Bounds on ground-state correlations in the infinite-U Hubbard model on a chain with four-rings and five sites per cell at n = 7/10

Spin-½ electrons move on an infinite one-dimensional lattice with sites A, B, C, D and E in each cell, and the operators c are projected so that no site is doubly occupied. Each cell's bonds, with the far end's cell offset in brackets, are of three types:
  α: A–D
  β: B–C, C–E, C–B(1), C–E(1)
  γ: C–D
Coordination numbers are 1 for A, 2 for B, D and E, and 5 for C.

  H = −Σ_bonds t T_ij,

with T_ij = Σ_σ (c†_iσ c_jσ + h.c.) and n_i = n_i↑ + n_i↓. Here t = 1. There are n = 7/10 electrons per site, or 7/2 per cell, and e is the ground-state energy per site. What can be proved about ⟨S(C0)·S(D0)⟩ and ⟨n(B0)⟩, with S_i the spin at i, and about other local means, in any ground state averaged over the translations and point symmetries of H? Sites are named by position, so B1 is site B of cell 1.

Bounds and proved ranges are rounded outwards (lower ends down, upper ends up). Percentages and ratios come from the printed numbers.

Averaging also over spin rotations changes none of the means bounded here. The state's expectation values (moments) have the given density, and obey four more kinds of constraint. Minimizing and maximizing a mean over all symmetric moments that do so is a semidefinite program, whose dual certifies the range.

Positivity: ⟨O†O⟩ ≥ 0 for every O on one bond, and for all linear combinations of the following. Operators are taken from windows: those of radius 0 to 4, counted in bonds, around the site D0 hold 1, 3, 7, 9 and 15 sites. The largest supplies c_i. That of radius 3 supplies S_i; n_i; c†_i c_j; c_i c_j; ñ_i c_j; S_i c_j; S_i S_j. Here a pair i, j is a bond; ñ_i = n_i − 2/3. Adjoints and all spin components are included. Positivity is also imposed for all O on the sites A0 B0 C0 D0 E0. These involve 688 moments and give e ≥ −0.5865.

Energy: a ground state lies below every trial state. Uncorrelated sites, filled at random, have energy 0. A Fermi sea with one fixed spin direction on each site (a net spin of 0.35 per site) gives e ≤ −0.5412. Matrix-product states of bond dimension 16, 40 and 100 give e ≤ −0.5528, −0.5553 and −0.5586. So the moments' energy is held below −0.5586.

Stationarity: ⟨[H, O]⟩ = 0 for every number-conserving O. A search among O of low degree gave 19 independent equations with no new moments, raising the bound to −0.5847. Examples follow. We write S_ij = ½ c†_i σ c_j + h.c. (σ being the Pauli matrices).
O = Σ_σ c†_iσ c_jσ − h.c., with i = D0, j = A0, gives after merging equivalent terms
  −2⟨n(A0)⟩ + 2⟨n(D0)⟩ − ⟨T(A0,C0)⟩ + 0.5⟨n(D0) T(A0,C0)⟩ − 2⟨S(D0)·S(A0,C0)⟩ = 0.
From the best trial state's unrounded means these terms are about −1.50424, 1.31538, 0.06714, −0.06677 and 0.19034, with sum 0.00185. Without stationarity, the moments found at the lowest and highest ⟨S(C0)·S(D0)⟩ make it 0.31 and 0.43.
O = Σ_σ c†_iσ c_jσ − h.c., with i = C1, j = B1, gives after merging equivalent terms
  −2⟨n(B1)⟩ + 2⟨n(C1)⟩ − ⟨T(B1,D1)⟩ − ⟨T(B1,E1)⟩ − ⟨T(B1,B2)⟩ − ⟨T(B1,E2)⟩ + ⟨T(C0,C1)⟩ + 0.5⟨n(C1) T(B1,D1)⟩ − 2⟨S(C1)·S(B1,D1)⟩ + 0.5⟨n(C1) T(B1,E1)⟩ − 2⟨S(C1)·S(B1,E1)⟩ + 0.5⟨n(C1) T(B1,B2)⟩ − 2⟨S(C1)·S(B1,B2)⟩ + 0.5⟨n(C1) T(B1,E2)⟩ − 2⟨S(C1)·S(B1,E2)⟩ − 0.5⟨n(B1) T(C0,C1)⟩ + 2⟨S(B1)·S(C0,C1)⟩ = 0.
Without stationarity, the moments found at the lowest and highest ⟨S(C0)·S(D0)⟩ make it 0.29 and 0.34.
O = Σ_σ c†_iσ c_jσ − h.c., with i = D0, j = C0, gives after merging equivalent terms
  −2⟨n(C0)⟩ + 2⟨n(D0)⟩ − ⟨T(A0,C0)⟩ + 4⟨T(B0,D0)⟩ + 0.5⟨n(D0) T(A0,C0)⟩ − 2⟨S(D0)·S(A0,C0)⟩ − 2⟨n(C0) T(B0,D0)⟩ + 8⟨S(C0)·S(B0,D0)⟩ = 0.
From the best trial state's unrounded means these terms are about −1.06650, 1.31538, 0.06714, 0.16768, −0.06677, 0.19034, 0.05766 and −0.66136, with sum 0.00357. Without stationarity, the moments found at the lowest and highest ⟨S(C0)·S(D0)⟩ make it 0.05 and 0.13.

Stability: the state is a ground state of H − μN for some chemical potential μ, so ⟨O†[H − μN, O]⟩ ≥ 0. This is imposed for linear combinations of one-site operators from the window of radius 3. Since μ is unknown, they have to conserve N. For Hermitian O it is the sum rule ⟨[O, [H, O]]⟩ ≥ 0:
  O = n(C0) gives 4⟨T(B0,C0)⟩ + ⟨T(C0,D0)⟩ ≥ 0.

The table has the proved ranges as constraints are added, and then as some are weakened again.
constraints | ⟨S(C0)·S(D0)⟩ | ⟨n(B0)⟩ | seconds
single bonds and energy | −0.614 to 0.205 | 0.340 to 0.979 | 0.1
positivity and energy | −0.262 to 0.111 | 0.684 to 0.895 | 3
+ stationarity | −0.228 to 0.094 | 0.706 to 0.865 | 3
+ stability | −0.228 to 0.094 | 0.706 to 0.865 | 3
all four, with the mean-field ceiling −0.5412 | −0.263 to 0.105 | 0.648 to 0.878 | 3
no energy ceiling | −0.735 to 0.246 | 0.268 to 0.998 | 4
no energy ceiling and no stability | −0.735 to 0.246 | 0.268 to 0.998 | 3
For ⟨S(C0)·S(D0)⟩, stationarity narrows the range by 14%. With no ceiling it is 3.0 times as wide. For ⟨n(B0)⟩, stationarity narrows the range by 25%. With no ceiling it is 4.6 times as wide.

With all constraints, the proved ranges are these, beside uncertified values.
mean | bonds apart | proved range | best trial state | mean field
⟨n(B0)⟩ | 0 | 0.706 to 0.865 | 0.778 | 0.833
⟨n(D0)⟩ | 0 | 0.498 to 0.736 | 0.658 | 0.583
⟨n(C0)⟩ | 0 | 0.476 to 0.652 | 0.533 | 0.566
⟨n(A0)⟩ | 0 | 0.633 to 0.833 | 0.752 | 0.684
⟨T(C0,D0)⟩ | 1 | 0.267 to 0.599 | 0.467 | 0.470
⟨T(B0,C0)⟩ | 1 | 0.367 to 0.498 | 0.444 | 0.386
⟨T(A0,D0)⟩ | 1 | 0.413 to 0.830 | 0.549 | 0.690
⟨T(B0,E0)⟩ | 2 | −0.486 to 0.512 | 0.352 | −0.333
⟨T(B0,B1)⟩ | 2 | −0.500 to 0.526 | −0.089 | −0.125
⟨S(C0)·S(D0)⟩ | 1 | −0.228 to 0.094 | −0.016 | 0.069
⟨S(B0)·S(C0)⟩ | 1 | −0.157 to 0.122 | −0.065 | 0.109
⟨S(A0)·S(D0)⟩ | 1 | −0.383 to 0.135 | 0.008 | 0.070
⟨n(A0) n(D0)⟩ | 1 | 0.148 to 0.556 | 0.420 | 0.280
⟨n(B0) n(C0)⟩ | 1 | 0.312 to 0.523 | 0.370 | 0.435
⟨n(C0) n(D0)⟩ | 1 | 0.223 to 0.394 | 0.302 | 0.275
⟨n(B0) n(B1)⟩ | 2 | 0.405 to 0.769 | 0.595 | 0.691

The sign of the spin correlation is left open for ⟨S(C0)·S(D0)⟩, ⟨S(B0)·S(C0)⟩ and ⟨S(A0)·S(D0)⟩. The ranges prove, for instance, ⟨n(B0)⟩ > ⟨n(C0)⟩. They exclude none of the mean-field values. The energy itself is known to 4.7% of the 0.5586 gained over the uncorrelated sites: −0.5847 ≤ e ≤ −0.5586.